Two strictly correlated electrons in a nanocrystal of 12 cubes

In continuous space, the density ρ is constant on unit cubes, listed with their lowest corners: A (1,0,0) 0.1, B (1,1,0) 0.1, C (1,1,1) 0.1, D (2,1,1) 0.1, E (0,1,2) 0.1, F (1,1,2) 0.1, G (2,1,2) 0.1, H (0,1,3) 0.2, J (1,1,3) 0.2, K (0,1,4) 0.2, L (0,2,4) 0.3, M (1,2,4) 0.4. Pairs at distance d repel with w = 1/d. V is the least mean repulsion of any plan, a joint distribution of the 2 positions with density ρ.

Bounds on V are rounded outwards (lower ones down, upper ones up). Gaps come from the printed numbers.

With ∫rρ = (2.4, 3.6, 6.6) and ∫r²ρ = 36.80, the mean d² of a pair is at most 2(36.80 − 62.28/2) ≈ 11.3, which would need a fixed centre of mass. As w is falling and convex in d², V ≥ 0.297.

A plan on cell centres becomes a continuous one, with the same distances, when all particles slide together across their cells. This one gives V ≤ 0.404:
probability | cells | d² | repulsion, rounded
0.1 | AM | 20 | 0.2236
0.1 | BJ | 9 | 0.3333
0.1 | CK | 10 | 0.3162
0.1 | DK | 13 | 0.2774
0.1 | EM | 6 | 0.4082
0.1 | FL | 6 | 0.4082
0.1 | GL | 9 | 0.3333
0.2 | HM | 3 | 0.5774
0.1 | JL | 3 | 0.5774

For a lower bound, take any plan and round each coordinate up or down at random, independently and without bias, to a mesh of spacing h. That adds a variance of h²/6 on average, so if w″ ≤ κ the repulsion rises by at most κh²/6 for each pair and axis, or κh²/2 in all. Lowering 1/d to (3c² − d²)/(2c³) for d < c makes κ = 2/c³. Whatever the plan, each cell's weight goes equally to its corners, giving node occupations m. So for any potential u on the nodes, the rounded plan costs at least the mesh bound, Σmu + min(repulsion − Σu), minimized over all their configurations. For h = 1 and c = 2.9, with an optimal u rounded:
y = 0, z = 0, x = 1, 2: m = 0.0125, 0.0125; u = 0.005, 0
y = 1, z = 0, x = 1, 2: m = 0.025, 0.025; u = 0.024, 0.017
y = 2, z = 0, x = 1, 2: m = 0.0125, 0.0125; u = 0.032, 0.024
y = 0, z = 1, x = 1, 2: m = 0.0125, 0.0125; u = 0.055, 0.049
y = 1, z = 1, x = 1, 2, 3: m = 0.0375, 0.05, 0.0125; u = 0.09, 0.083, 0.049
y = 2, z = 1, x = 1, 2, 3: m = 0.025, 0.0375, 0.0125; u = 0.098, 0.09, 0.059
y = 1, z = 2, x = 0, 1, 2, 3: m = 0.0125, 0.0375, 0.05, 0.025; u = 0.124, 0.158, 0.148, 0.091
y = 2, z = 2, x = 0, 1, 2, 3: m = 0.0125, 0.0375, 0.05, 0.025; u = 0.134, 0.173, 0.158, 0.101
y = 1, z = 3, x = 0, 1, 2, 3: m = 0.0375, 0.075, 0.05, 0.0125; u = 0.19, 0.234, 0.214, 0.125
y = 2, z = 3, x = 0, 1, 2, 3: m = 0.0375, 0.075, 0.05, 0.0125; u = 0.21, 0.272, 0.234, 0.14
y = 1, z = 4, x = 0, 1, 2: m = 0.05, 0.075, 0.025; u = 0.21, 0.255, 0.234
y = 2, z = 4, x = 0, 1, 2: m = 0.0875, 0.1625, 0.075; u = 0.227, 0.269, 0.255
y = 3, z = 4, x = 0, 1, 2: m = 0.0375, 0.0875, 0.05; u = 0.17, 0.231, 0.194
y = 1, z = 5, x = 0, 1: m = 0.025, 0.025; u = 0.149, 0.193
y = 2, z = 5, x = 0, 1, 2: m = 0.0625, 0.1125, 0.05; u = 0.169, 0.203, 0.193
y = 3, z = 5, x = 0, 1, 2: m = 0.0375, 0.0875, 0.05; u = 0.125, 0.169, 0.149
Rounded down, Σmu is 0.3651 and the minimum is −0.051, with particles at (1, 2, 0) and (1, 2, 4).

Finer meshes, with upper bounds from sliding plans across cells of side h (the best of which stands for V in gap/V), give
h | nodes | c | mesh bound | κh²/2, rounded up | V ≥ | V ≤ | gap/V | time
1 | 47 | 2.9 | 0.314 | 0.042 | 0.272 | 0.404 | 37% | 0.02 s
1/2 | 211 | 2.5 | 0.339 | 0.016 | 0.323 | 0.363 | 11% | 0.08 s
1/3 | 565 | 2.4 | 0.3454 | 0.0081 | 0.3373 | 0.3566 | 5.4% | 0.4 s
1/4 | 1181 | 2.3 | 0.3481 | 0.0052 | 0.3429 | 0.3544 | 3.2% | 2 s

Averages over the finest plan (uncertified):
one electron in | its partner's position | distance
A, around (1.5, 0.5, 0.5) | (1.2, 2.2, 4.0) | 4.0
B, around (1.5, 1.5, 0.5) | (1.1, 1.8, 4.1) | 3.7
C, around (1.5, 1.5, 1.5) | (1.0, 2.1, 4.6) | 3.3
D, around (2.5, 1.5, 1.5) | (0.6, 1.8, 4.2) | 3.4
E, around (0.5, 1.5, 2.5) | (1.5, 2.4, 4.6) | 2.6
F, around (1.5, 1.5, 2.5) | (0.7, 2.2, 4.8) | 2.7
G, around (2.5, 1.5, 2.5) | (0.3, 2.0, 4.3) | 3.0
H, around (0.5, 1.5, 3.5) | (1.9, 2.3, 3.6) | 2.6
J, around (1.5, 1.5, 3.5) | (0.6, 2.1, 3.5) | 2.6
K, around (0.5, 1.5, 4.5) | (1.9, 1.8, 2.1) | 3.0
L, around (0.5, 2.5, 4.5) | (1.9, 1.3, 2.6) | 2.8
M, around (1.5, 2.5, 4.5) | (0.8, 1.3, 2.4) | 2.8